Ground-state energy of a 3:1 mixture of vortices with Z = 1 and 2 in 2 dimensions

Classical vortices of the species P and Q, with charges Z = 1 and 2, fill a plane in the proportions 3:1. The pair energy is −Z_i Z_j ln r. A rigid background of charge density −1 neutralizes them, so a formula unit takes the area 5. Bound E₀, the infimum of the energy per formula unit P₃Q over all periodic arrangements, with any cell.

Bounds are rounded outwards (lower ones down, upper ones up). Gaps and other differences come from the printed bounds.

Spread each charge over a disc of radius a. That can only lower the repulsions, and the smeared system's field energy is nonnegative. Undoing the self-energy and the change in the background's attraction leaves (Z²/2)(ln a − 1/4) − πZa²/4 per particle (Onsager, Lieb and Narnhofer). With one radius for all, the best area is ΣZ²/ΣZ = 7/5, so a = 0.6676 and E₀ ≥ −4.040 (bounds use the unrounded a). It's better to let each cover just the background that it neutralizes, which gives Z²(½ ln a − 3/8):
species | a | bound per particle | number
P | 0.56419 | −0.6611825 | 3
Q | 0.79788 | −1.9515828 | 1
The sum is E₀ ≥ −3.93514.

Neutral crystals can coexist as thick slabs, and their energies add. The table gives Ewald energies per particle. It has the pure crystals and the best compounds tried (overall or for this composition), whose free parameters are tuned within a range.
formula | structure type | if unmixed | change | value, at most
P | triangular | – | – | −0.6605587
Q | triangular | – | – | −1.9490876
PQ₂ | double rows (b/a = 4.14) | −1.5195780 | 0.0049 | −1.5146460
P₂Q | double rows (b/a = 2.8) | −1.0900683 | 0.0040 | −1.0860565
P₂Q | centred honeycomb | −1.0900683 | 0.0043 | −1.0857253
P₃Q | centred kagome | −0.9826909 | 0.011 | −0.9717090
P₄Q | squares in squares | −0.9182645 | 0.0016 | −0.9167089
The lowest combination with the right composition is 3 P + Q, with E ≤ −3.930763. This state is 0.004377 above the better smearing bound. Overlaps account (from unrounded values) for 5.4% (P–P) and 7.2% (Q–Q), and field energy for the rest.

More generally, replace each pair energy by a smooth h_ij(r) that is no larger. If the matrix of Fourier transforms ĥ_ij(k) is positive semidefinite, the sum of h over all pairs and self-pairs is a sum of squares over k, so keeping k = 0 alone gives E₀ ≥ [Σ n_i n_j ∫(h_ij − v_ij)/5 − Σ n_i h_ii(0)]/2, where n = 3, 1 and v_ij is the true pair energy. A semidefinite program takes h_ij as a Gaussian-smoothed pair energy plus a polynomial in r² times a Gaussian, and interval arithmetic verifies it. Its dual is the relaxed optimum, a set of neighbour shells (uncertified, and counted only above 0.02 neighbours) that no crystal need have. The uniform discs aren't among these functions, which is why a low degree can do worse. The table has the nearest shell of each kind of pair. Gaps are relative to ΣZ² = 7, the coupling of a formula unit.
method | P around P | Q around P | Q around Q | lower bound | gap | seconds (per Gaussian width)
one radius | – | – | – | −4.040 | 1.6% | –
own radii | – | – | – | −3.93514 | 0.063% | –
degree 3 | 6.9 at 1.12 | 0.18 at 1.34 | 6.09 at 1.54 | −3.9496 | 0.27% | 0.1
degree 7 | 3.85 at 1.07 | 1.85 at 1.30 | 1.65 at 1.53 | −3.93236 | 0.023% | 0.3
degree 15 | 3.52 at 1.07 | 2.09 at 1.30 | 0.99 at 1.53 | −3.931546 | 0.011% | 0.6
degree 25 | 3.52 at 1.07 | 2.08 at 1.30 | 1 at 1.53 | −3.931492 | 0.010% | 1.1
So −3.931492 ≤ E₀ ≤ −3.930763. For comparison, P has 6 P around P at 1.07; Q has 6 Q around Q at 1.52.

Do the species mix? For one species with Z = 1 at density 1, the same method proves an energy ε of at least −0.66055872 per particle. By scaling, a fully separated state, whatever its crystals, has E ≥ Σ n Z²(ε + ¼ ln Z) ≥ −3.930764, and the pure crystals above give E ≤ −3.930763. No trial state here is below −3.930764, so the bounds only show that mixing saves at most 0.000729 per formula unit.